Sturmian bounds for H₆⁵⁺ as a piece of the triangular lattice

Nuclei 1–6, each of charge 1, are fixed in the xy plane at (0,0), (1,1), (2,0), (2,2), (3,1) and (5,1), with x in units of 0.6 and y in units of 0.6√3. An electron in ℝ³, at distances r₁, …, r₆ from them, has H = −½Δ − 1/r₁ − … − 1/r₆ in atomic units. We enclose its ground energy E.

Bounds are rounded outwards (lower ones down, upper ones up), and the ratios Mv/v up for E's lower bound and down for its upper one. Gaps and percentages of −E come from the printed bounds.

The point group is Cs, and no two sites are equivalent. The table gives the distances Rᵢⱼ, the potential of the other charges Zⱼ, and ⟨H⟩ (rounded up) in each nucleus's own 1s orbital. Distances, overlaps and matrices are shown rounded, but used unrounded.
site | to 1 | to 2 | to 3 | to 4 | to 5 | to 6 | Σ Zⱼ/Rᵢⱼ | 1s energy
1 | 0 | 1.2 | 1.2 | 2.4 | 2.08 | 3.17 | 2.88 | −3.00
2 | 1.2 | 0 | 1.2 | 1.2 | 1.2 | 2.4 | 3.75 | −3.57
3 | 1.2 | 1.2 | 0 | 2.08 | 1.2 | 2.08 | 3.46 | −3.41
4 | 2.4 | 1.2 | 2.08 | 0 | 1.2 | 2.08 | 3.05 | −3.15
5 | 2.08 | 1.2 | 1.2 | 1.2 | 0 | 1.2 | 3.81 | −3.62
6 | 3.17 | 2.4 | 2.08 | 2.08 | 1.2 | 0 | 2.53 | −2.80
Site 5 gives E ≤ −3.62, and merging all 6 units of charge gives E ≥ −18.

In the inner product of −½Δ + k²/2, k/rᵢ = Σₙ Pᵢₙ/n, where Pᵢₙ projects on the n² Sturmians of shell n about site i (hydrogen orbitals, all with exponent k). So H ≥ −k²/2 exactly when K = Σ ZᵢPᵢₙ/n is at most k (Birman–Schwinger). Past shell N, replacing 1/n by 1/(N+1) raises K and gives a lower bound on E, while replacing it by 0 gives an upper bound. As Σₙ Pᵢₙ = 1, either leaves a finite matrix.

For N = 1, K ≤ 3 + ½Σ ZᵢPᵢ₁, and that sum's nonzero eigenvalues are those of Mᵢⱼ = S(Rᵢⱼ)Zⱼ, with the overlap S(R) = (1+kR)e^(−kR). For a positive v, the top one lies between the least and greatest (Mv)ᵢ/vᵢ (Collatz–Wielandt). At k = 3.65, S(1.2) = 0.067, S(2.08) = 0.0044, S(2.4) = 0.0015 and the rest are under 0.0005. Here are M and a v:
M | 1 | 2 | 3 | 4 | 5 | 6 | v | Mv/v
1 | 1 | 0.067 | 0.067 | 0.002 | 0.004 | <0.001 | 1 | 1.141
2 | 0.067 | 1 | 0.067 | 0.067 | 0.067 | 0.002 | 1 | 1.272
3 | 0.067 | 0.067 | 1 | 0.004 | 0.067 | 0.004 | 1 | 1.211
4 | 0.002 | 0.067 | 0.004 | 1 | 0.067 | 0.004 | 1 | 1.146
5 | 0.004 | 0.067 | 0.067 | 0.067 | 1 | 0.067 | 1 | 1.274
6 | <0.001 | 0.002 | 0.004 | 0.004 | 0.067 | 1 | 1 | 1.078
So K ≤ 3 + 1.274/2 ≤ 3.65, and E ≥ −6.66125.
For the upper bound, K ≥ Σ ZᵢPᵢ₁. At k = 2, S(1.2) = 0.308, S(2.08) = 0.081, S(2.4) = 0.048 and S(3.17) = 0.013. Here are M and a v:
M | 1 | 2 | 3 | 4 | 5 | 6 | v | Mv/v
1 | 1 | 0.308 | 0.308 | 0.048 | 0.081 | 0.013 | 9 | 2.029
2 | 0.308 | 1 | 0.308 | 0.308 | 0.308 | 0.048 | 13 | 2.042
3 | 0.308 | 0.308 | 1 | 0.081 | 0.308 | 0.081 | 12 | 2.000
4 | 0.048 | 0.308 | 0.081 | 1 | 0.308 | 0.081 | 9 | 2.100
5 | 0.081 | 0.308 | 0.308 | 0.308 | 1 | 0.308 | 13 | 2.004
6 | 0.013 | 0.048 | 0.081 | 0.081 | 0.308 | 1 | 6 | 2.073
So K reaches 2.000 ≥ 2, and E ≤ −2.

More shells, with k tuned, give these bounds in interval arithmetic. Only functions invariant under Cs are needed, as the ground state is positive.
N | functions | tail 6/(N+1) | lower | upper | gap/(−E) | time
1 | 6 | 3 | −6.51 | −2.03 | 103% | 50 ms
2 | 24 | 2 | −4.73 | −3.16 | 36% | 30 ms
3 | 60 | 3/2 | −4.44 | −3.89 | 13% | 40 ms
4 | 120 | 6/5 | −4.38 | −4.20 | 4.2% | 60 ms
6 | 336 | 6/7 | −4.348 | −4.319 | 0.67% | 0.1 s
8 | 720 | 2/3 | −4.343 | −4.331 | 0.28% | 0.6 s
11 | 1716 | 1/2 | −4.3405 | −4.3355 | 0.12% | 5.1 s
From N = 6 to 11 the gap falls like N^−2.9. The upper bound passes site 5's −3.62 by N = 3. An uncertified Ritz calculation in 294 Gaussians gives −4.3386.

A cut only misprices the weight beyond it. Here, uncertified, are the N = 11 trial state's weights ⟨Pᵢₙ⟩ in percent, the Gaussians' ⟨1/rᵢ⟩ = −∂E/∂Zᵢ, and the same derivative of the N = 2 lower bound.
site | n=1 | 2 | 3 | 4 | 5 | 6 | n>6 | ⟨1/rᵢ⟩ | at N=2
1 | 7.3 | 22.7 | 35.1 | 23.1 | 7.4 | 2.0 | 2.4 | 0.718 | 0.986
2 | 36.3 | 41.2 | 18.4 | 2.4 | 0.7 | 0.3 | 0.7 | 1.20 | 1.43
3 | 24.0 | 39.2 | 27.8 | 6.6 | 1.1 | 0.4 | 0.9 | 1.03 | 1.25
4 | 11.7 | 30.3 | 36.5 | 15.9 | 3.1 | 1.0 | 1.5 | 0.825 | 1.03
5 | 36.2 | 39.1 | 19.5 | 3.3 | 0.9 | 0.3 | 0.7 | 1.19 | 1.35
6 | 2.5 | 11.5 | 28.5 | 32.5 | 16.3 | 4.5 | 4.2 | 0.569 | 0.813
So ⟨−½Δ⟩ ≈ −4.339 + 0.718 + 1.20 + 1.03 + 0.825 + 1.19 + 0.569 ≈ 1.2. Cutting only some sites from 8 shells to 2 drops the lower bound from −4.343 to −4.485 for {6} (3.3% of −E), −4.427 for {1} (1.9%), −4.393 for {4} (1.2%), −4.365 for {3} (0.51%), −4.357 for {5} (0.32%) and −4.355 for {2} (0.28%).

Multiplying every length by t, at N = 8, with the nuclear repulsion U ≥ 9.739/t:
t | E | gap/(−E) | E + U at least
0.25 | [−10.1827, −10.1773] | 0.053% | 28.7
0.5 | [−6.9356, −6.9284] | 0.10% | 12.5
0.75 | [−5.3193, −5.3099] | 0.18% | 7.66
1 | [−4.343, −4.331] | 0.28% | 5.39
1.25 | [−3.686, −3.671] | 0.41% | 4.10
1.5 | [−3.212, −3.194] | 0.56% | 3.28
2 | [−2.574, −2.547] | 1.1% | 2.29
E rises with t (Lieb–Simon), so each row's lower bound holds out to the next, starting from −18 at t = 0. That keeps E + U above hydrogen's −0.5 for all t ≤ 2.